A self-gravitating Bose mixture of 4 + 8 particles with masses 1 and 2

In the 3D continuum (ħ = 1), 4 bosons A of mass 1 and 8 bosons B of mass 2 attract through −g/r, with g = 1 for AA, 4 for BB and 2 for AB. Bound the lowest energy E at zero total momentum.

Final and intermediate bounds are rounded outwards (lower ones down, upper ones up). Gaps come from the printed bounds.

1. Sharing the kinetic energy. Give like pairs k = (pᵢ − pⱼ)/2, and unlike ones, with i in A, k = xpᵢ − ypⱼ, where x + y = 1. Each k is conjugate to its pair's separation, so if the kinetic energy is Σ ak², H is a sum of hydrogen atoms, each at least −g²/(4a). Let S and S′ be each species' sum of p², and ±Q its total momentum. Then Σ k² is (4S − Q²)/4 over AA, (8S′ − Q²)/4 over BB, and 8x²S + 4y²S′ + 2xyQ² over AB. Matching the kinetic energy fixes the three a. The best x below comes from a scan.
x = 1/2: (2/9)(4S − Q²)/4 + (1/18)(8S′ − Q²)/4 + (5/36)(2S + S′ + Q²/2) = S/2 + S′/4,
so E ≥ −(6·1²/(2/9) + 28·4²/(1/18) + 32·2²/(5/36))/4 ≥ −2254.
x = 2/3: 0.1(4S − Q²)/4 + 0.1(8S′ − Q²)/4 + (9/80)(32S/9 + 4S′/9 + 4Q²/9) = S/2 + S′/4,
so E ≥ −(6·1²/0.1 + 28·4²/0.1 + 32·2²/(9/80))/4 = −12775/9 ≥ −1420.
x = 3/4: (2/49)(4S − Q²)/4 + (11/98)(8S′ − Q²)/4 + (5/49)(9S/2 + S′/4 + 3Q²/8) = S/2 + S′/4,
so E ≥ −(6·1²/(2/49) + 28·4²/(11/98) + 32·2²/(5/49))/4 ≥ −1349.

2. Local energy. For ψ > 0, E is at least the least Hψ/ψ (Barta). Take a product of e^(−cr) over pairs, with c = μg and μ the reduced mass. Every 1/r cancels, each pair leaves −c²/(2μ), and each angle leaves −w cos θ, with w the product of the corner's two c over its mass. Maximize each triangle's three angles together. With unit vectors eᵢ along the opposite sides, taken round the triangle, Σ wᵢ cos θᵢ = w₁w₂w₃(Σ 1/wᵢ² − |Σ eᵢ/wᵢ|²)/2. Drop the square, unless one 1/w outweighs the other two: then the maximum is on a line, the two larger w less the smallest. Here c = 1/2 for AA, 4 for BB and 4/3 for AB, and the pairs leave −6·(1/4) − 28·8 − 32·(4/3) = −1609/6.
Four triangles AAA: w = 1/4, 1/4, 1/4 give at most 3·(1/4)/2 = 0.375
48 triangles AAB: w = 2/3, 2/3, 8/9 give at most ((8/9)·(2/3)/(2/3) + (8/9)·(2/3)/(2/3) + (2/3)·(2/3)/(8/9))/2 ≤ 1.139
112 triangles ABB: w = 16/9, 8/3, 8/3 give at most ((8/3)·(8/3)/(16/9) + (8/3)·(16/9)/(8/3) + (8/3)·(16/9)/(8/3))/2 ≤ 3.778
56 triangles BBB: w = 8, 8, 8 give at most 3·8/2 = 12
So E ≥ −1609/6 − 4·0.375 − 48·1.139 − 112·3.778 − 56·12 ≥ −1420.

3. Product states. Any state bounds E from above, by −V²/(4T) after the best dilation, where V is its attraction and T its kinetic energy less the centre of mass's. N particles of mass m add N(1/m − 1/20)⟨p²⟩/2 to T. Clouds from e^(−ar) and e^(−br) have ⟨1/r₁₂⟩ = ab(a² + 3ab + b²)/(a + b)³, which is 5a/8 at a = b. For e^(−ar²/2) and e^(−br²/2) it's 2√(ab/(π(a + b))). T is 1.9 of an A's ⟨p²⟩ plus 1.8 of a B's.
With A in e^(−r) and B in e^(−2r), T = 1.9 + 1.8·4 = 9.1 and V = 6·5·1/8 + 112·5·2/8 + 64·2·(1² + 3·2 + 2²)/3³ ≥ 195.89. So E ≤ −195.89²/(4·9.1) ≤ −1054.
With A in e^(−r²) and B in e^(−7r²/2), T = 1.5·(1.9·2 + 1.8·7) = 24.6 and V = (2/√π)(6·√1 + 112·√(7/2) + 64·√(14/9)) ≥ 333.27. So E ≤ −333.27²/(4·24.6) ≤ −1128.

Result: −1349 ≤ E ≤ −1128. Relative to the trial state's total binding, 1128, the gaps are 99.8% (shared kinetic energy at x = 1/2), 25.9% (shared kinetic energy at x = 2/3), 19.6% (shared kinetic energy at x = 3/4) and 25.9% (local energy). Alone, each species' energy is at least −N²(N − 1)mg²/16 (Hall–Post), or −3 − 896 in all, so mixing gains at least 229.

Second case. 4 bosons A of mass 1 and 8 bosons B of mass 2 attract through −g/r, with g = 1 for AA, 1 for BB and 1 for AB.

1. Sharing the kinetic energy.
x = 1/2: (2/9)(4S − Q²)/4 + (1/18)(8S′ − Q²)/4 + (5/36)(2S + S′ + Q²/2) = S/2 + S′/4,
so E ≥ −(6·1²/(2/9) + 28·1²/(1/18) + 32·1²/(5/36))/4 ≥ −190.4.
x = 2/3: 0.1(4S − Q²)/4 + 0.1(8S′ − Q²)/4 + (9/80)(32S/9 + 4S′/9 + 4Q²/9) = S/2 + S′/4,
so E ≥ −(6·1²/0.1 + 28·1²/0.1 + 32·1²/(9/80))/4 = −1405/9 ≥ −156.2.
x = 5/8: (22/169)(4S − Q²)/4 + (31/338)(8S′ − Q²)/4 + (20/169)(25S/8 + 9S′/16 + 15Q²/32) = S/2 + S′/4,
so E ≥ −(6·1²/(22/169) + 28·1²/(31/338) + 32·1²/(20/169))/4 ≥ −155.5.

2. Local energy. Here c = 1/2 for AA, 1 for BB and 2/3 for AB, and the pairs leave −6·(1/4) − 28·(1/2) − 32·(1/3) = −157/6.
Four triangles AAA: w = 1/4, 1/4, 1/4 give at most 3·(1/4)/2 = 0.375
48 triangles AAB: w = 1/3, 1/3, 2/9 give at most ((1/3)·(1/3)/(2/9) + (1/3)·(2/9)/(1/3) + (1/3)·(2/9)/(1/3))/2 ≤ 0.4723
112 triangles ABB: w = 4/9, 1/3, 1/3 give at most ((4/9)·(1/3)/(1/3) + (4/9)·(1/3)/(1/3) + (1/3)·(1/3)/(4/9))/2 ≤ 0.5695
56 triangles BBB: w = 1/2, 1/2, 1/2 give at most 3·(1/2)/2 = 0.75
So E ≥ −157/6 − 4·0.375 − 48·0.4723 − 112·0.5695 − 56·0.75 ≥ −156.2.

3. Product states. T is 1.9 of an A's ⟨p²⟩ plus 1.8 of a B's.
With A in e^(−5r) and B in e^(−7r), T = 1.9·25 + 1.8·49 = 135.7 and V = 6·5·5/8 + 28·5·7/8 + 32·5·7·(5² + 3·5·7 + 7²)/12³ ≥ 257.26. So E ≤ −257.26²/(4·135.7) ≤ −121.9.
With A in e^(−5r²/2) and B in e^(−9r²/2), T = 1.5·(1.9·5 + 1.8·9) = 38.55 and V = (2/√π)(6·√(5/2) + 28·√(9/2) + 32·√(45/14)) ≥ 142.46. So E ≤ −142.46²/(4·38.55) ≤ −131.6.

Result: −155.5 ≤ E ≤ −131.6. Relative to the trial state's total binding, 131.6, the gaps are 44.7% (shared kinetic energy at x = 1/2), 18.7% (shared kinetic energy at x = 2/3), 18.2% (shared kinetic energy at x = 5/8) and 18.7% (local energy). Alone, each species' energy is at least −N²(N − 1)mg²/16 (Hall–Post), or −3 − 56 in all, so mixing gains at least 72.6.

Third case. 4 bosons A of mass 1 and 8 bosons B of mass 2 attract through −g/r, with g = 1 for AA, 2 for BB and 3 for AB.

1. Sharing the kinetic energy.
x = 1/2: (2/9)(4S − Q²)/4 + (1/18)(8S′ − Q²)/4 + (5/36)(2S + S′ + Q²/2) = S/2 + S′/4,
so E ≥ −(6·1²/(2/9) + 28·2²/(1/18) + 32·3²/(5/36))/4 ≥ −1030.
x = 2/3: 0.1(4S − Q²)/4 + 0.1(8S′ − Q²)/4 + (9/80)(32S/9 + 4S′/9 + 4Q²/9) = S/2 + S′/4,
so E ≥ −(6·1²/0.1 + 28·2²/0.1 + 32·3²/(9/80))/4 = −935.
x = 0.6: (19/128)(4S − Q²)/4 + (11/128)(8S′ − Q²)/4 + (125/1024)(2.88S + 0.64S′ + 0.48Q²) = S/2 + S′/4,
so E ≥ −(6·1²/(19/128) + 28·2²/(11/128) + 32·3²/(125/1024))/4 ≥ −926.

2. Local energy. Here c = 1/2 for AA, 2 for BB and 2 for AB, and the pairs leave −6·(1/4) − 28·2 − 32·3 = −307/2.
Four triangles AAA: w = 1/4, 1/4, 1/4 give at most 3·(1/4)/2 = 0.375
48 triangles AAB: w = 1, 1, 2 give at most (2·1 + 2·1 + 1/2)/2 = 2.25
112 triangles ABB: w = 4, 2, 2 give at most (4·2/2 + 4·2/2 + 2·2/4)/2 = 4.5
56 triangles BBB: w = 2, 2, 2 give at most 3·2/2 = 3
So E ≥ −307/2 − 4·0.375 − 48·2.25 − 112·4.5 − 56·3 = −935.

3. Product states. T is 1.9 of an A's ⟨p²⟩ plus 1.8 of a B's.
With A in e^(−3r) and B in e^(−4r), T = 1.9·9 + 1.8·16 = 45.9 and V = 6·5·3/8 + 56·5·4/8 + 96·3·4·(3² + 3·3·4 + 4²)/7³ ≥ 356.12. So E ≤ −356.12²/(4·45.9) ≤ −690.
With A in e^(−3r²/2) and B in e^(−5r²/2), T = 1.5·(1.9·3 + 1.8·5) = 22.05 and V = (2/√π)(6·√(3/2) + 56·√(5/2) + 96·√(15/8)) ≥ 256.53. So E ≤ −256.53²/(4·22.05) ≤ −746.

Result: −926 ≤ E ≤ −746. Relative to the trial state's total binding, 746, the gaps are 38.1% (shared kinetic energy at x = 1/2), 25.3% (shared kinetic energy at x = 2/3), 24.1% (shared kinetic energy at x = 0.6) and 25.3% (local energy). Alone, each species' energy is at least −N²(N − 1)mg²/16 (Hall–Post), or −3 − 224 in all, so mixing gains at least 519.